Frustrating spins 7/2 on a butterfly

All 4 sites have spin s = 7/2. H = Σ J Sᵢ·Sⱼ over 5 bonds:
J = 4 on 1–2
J = 3 on 1–3, 1–4
J = x on 2–3, 2–4
As x rises from 0, bound the first point x* at which the ground state's total spin changes.

Bounds are rounded outwards (lower ones down, upper ones up), and the intercepts and slopes of the states' lines are rounded up. Percentages come from the printed bounds.

Write H = A + xB. For x ≤ 0, Lieb–Mattis applies to the sublattices {1} and {2,3,4}, of spins 7/2 and 3×7/2 = 21/2, so S = 7. Let E be the lowest energy with S = 7, and F that of the other 14 sectors. Certified diagonalization (<0.1 s) gives, at x = 0:
S | multiplets | energy ≥ | slope ⟨B⟩ ≤
3 | 38 | −93.020 | 10.462
4 | 42 | −103.286 | 13.956
5 | 43 | −113.604 | 17.454
6 | 41 | −123.956 | 20.952
7 | 36 | −134.334 | 24.452
8 | 28 | −107.823 | 24.405
9 | 21 | −77.953 | 24.366
10 | 15 | −44.706 | 24.339
The 7 sectors left out have energy ≥ −82.831.

Split B into solvable pieces, with S(…) summing spins:
  S₂·S(3,4) ≥ −(7/2)×(7 + 1) = −28
So B ≥ −28. By Weyl, F ≥ −123.956 − 28x while E's state at x = 0 gives E ≤ −134.333 + 24.452x, so x* ≥ 10.377/52.452 ≥ 0.197.

E and F are concave, so they lie above their chords and below their states' lines ⟨A⟩ + x⟨B⟩. The spin holds while one of E's lines is under F's chords, and has changed once one of F's lines is under E's chords. A coarse scan first finds the spin changed at x = 1.5, so start there.
x = 1.5: E ≥ −97.716 with line −134.227 + 24.342x, and F ≥ −102.171 (S = 5) with line −108.265 + 4.064x.
  −134.227 + 24.342x minus F's chord is −10.271 at 0 and 4.457 at 1.5, so x* ≥ 1.5×10.271/14.728 ≥ 1.04.
  −108.265 + 4.064x minus E's chord is 26.069 at 0 and −4.453 at 1.5, so x* ≤ 1.5×26.069/30.522 ≤ 1.29.
x = 1.2: E ≥ −105.025 with line −134.283 + 24.383x, and F ≥ −104.914 (S = 6) with line −121.438 + 13.771x.
  [0, 1.2] is safe: at worst, at 1.2, −105.023 < −104.914.
  −134.283 + 24.383x minus F's chord is −0.1094 at 1.2 and 4.4625 at 1.5, so x* ≥ 1.2 + 0.3×0.1094/4.5719 ≥ 1.2071.
  −121.438 + 13.771x minus E's chord is 0.1122 at 1.2 and −3.0655 at 1.5, so x* ≤ 1.2 + 0.3×0.1122/3.1777 ≤ 1.2106.

So 1.2071 ≤ x* ≤ 1.2106. The width is 0.29% of the lower end, and Weyl's bound reached 16% of that end. Classical spins start to cant near 1.20. Further diagonalization finds a ground state with S = 6 at x = 1.22; S = 5 at x = 1.5; S = 1 or 2 (tied to rounding) at x = 3; S = 0 at x = 4.5, 6, 9, 15 and 30.